⁹Be in the p3/2–p1/2 shell model with a contact force

⁹Be is modelled as two protons and three neutrons outside an inert ⁴He core, in the finite basis of the orbits 0p3/2 and 0p1/2 at ε = 0 and 3 MeV. They interact only through the contact force −C b³ δ(r₁ − r₂), for oscillator orbitals of length b, with C = 40 MeV for pairs of isospin 0 and 60 MeV for isospin 1. Bound the ground-state energy E, the lowest of 62 levels.

Bounds are rounded outwards (lower ones down, upper ones up). Gaps come from the printed numbers, and each set of other percentages is rounded to sum to 100%, counting any unlisted rest.

Diagonal elements of the interaction V, in MeV:
p3/2–p3/2, J = 0…3: −3.17, −1.27, −0.63, −1.27
p3/2–p1/2, J = 1, 2: −2.12, −1.27 (T = 0) and 0, −1.27 (T = 1)
p1/2–p1/2, J = 0, 1: −1.59, −1.06
Between J = 0 pairs in p3/2, p1/2, V ≈ [−3.17, −2.24; −2.24, −1.59].

Average over all determinants of protons (p3/2)², neutrons (p3/2)³. Pair counts times means of the unrounded V, isospin 0 then 1, are 3.75·(−1.270) + 6.25·(−1.058) for p3/2–p3/2. With Σε = 0, this centroid gives E ≤ −11.37.

H is the sum over 10 pairs of V + (ε₁ + ε₂)/4, whose lowest eigenvalues, with their (J, T), are at least −4.356 (0, 1), −2.728 (1, 0), −1.478 (2, 1) and −1.270 (3, 0). So E ≥ 10·(−4.356) ≥ −43.56. By Sasaki's bound one pair state holds at most (5 − 1)/2 = 2 pairs, so filling the multiplets gives E ≥ 6·(−4.356) + 4·(−2.728) ≥ −37.05.

Minimizing ⟨H⟩ over two-body density matrices that obey necessary conditions gives a lower bound. Coupled to good angular momentum, the matrix has 15 entries, with ⟨T²⟩ ≥ 3/4. D, Q and G require ⟨O†O⟩ ≥ 0 for O = aa, a†a† and a†a, and T1 and T2 require ⟨O†O + OO†⟩ ≥ 0 for a†a†a† and a†a†a, in blocks labelled by the rank and isospin of O. Where a row's optimum clearly violates a block not yet imposed, one is named.
conditions | blocks, largest size | E ≥ | gap | violated eigenvalue | time
D | 6, 3 | −43.56 | 537% | G(1, 0): −1.5 | 10 ms
DQ | 12, 3 | −43.56 | 537% | G(1, 0): −1.5 | 20 ms
DG | 14, 4 | −19.61 | 63% | T1(1/2, 1/2): −0.10 | 20 ms
DQG | 20, 4 | −19.61 | 63% | T1(1/2, 1/2): −0.10 | 30 ms
+T1 | 27, 5 | −18.28 | 37% | T2(1/2, 1/2): −0.031 | 40 ms
+T2 | 36, 17 | −18.15 | 34% | – | 70 ms
From above, Hartree–Fock (60 ms) gives −14.21 and diagonalization (62 states, 10 ms) gives −16.42. So −18.15 ≤ E ≤ −16.42 MeV, with the lower bound from the +T2 row, whose own certificate isn't printed. Gaps to that upper bound are shares of 5.05 MeV, the trial state's gain below the centroid.

In the trial state, the DQG certificate's squares make up its gap of 3.19 MeV (G 100%, D under 1%). Of its 8 G blocks, these matter most. Listed, from unrounded values, are the lowest eigenvalue at the DQ optimum, the MeV lost if the block is dropped, its squares' value in the trial state, and the main transitions in its leading square.
block | eigenvalue | loss | value | transitions
(1, 0) | −1.47 | 7.1 | 1.42 | 50% p1/2→p3/2, 31% p1/2→p1/2, 17% p3/2→p1/2
(1, 1) | −0.16 | 0.60 | 1.01 | 54% p1/2→p3/2, 30% p3/2→p3/2, 9% p3/2→p1/2
(3, 0) | −1.47 | 0.29 | 0.45 | 100% p3/2→p3/2
(2, 0) | −1.08 | 0.26 | 0.25 | 74% p1/2→p3/2, 26% p3/2→p1/2
(0, 1) | 0.63 | 0.010 | 0.04 | 82% p1/2→p1/2, 18% p3/2→p3/2

The orbits' occupations (uncertified), and the number of pairs in the fullest J = 0 isotriplet, with I the total spin:
optimum | p3/2 | p1/2 | pairs | ⟨I²⟩
DQ | 3.92 | 1.08 | 10.00 | −46.5
DQG | 4.31 | 0.69 | 2.53 | 0.0
+T1 | 4.57 | 0.43 | 2.28 | 0.0
+T2 | 4.51 | 0.49 | 2.37 | 0.1
Hartree–Fock | 4.56 | 0.44 | 1.22 | 8.1
diagonalization | 4.52 | 0.48 | 1.75 | 3.8
The +T2 optimum is still no state, as an odd number of nucleons has ⟨I²⟩ ≥ 3/4.

With ⟨H⟩ ≤ −16.42 added, the last rung proves that the lowest state has, on average, 3.57 to 4.97 nucleons in p3/2 and 0.03 to 1.43 in p1/2.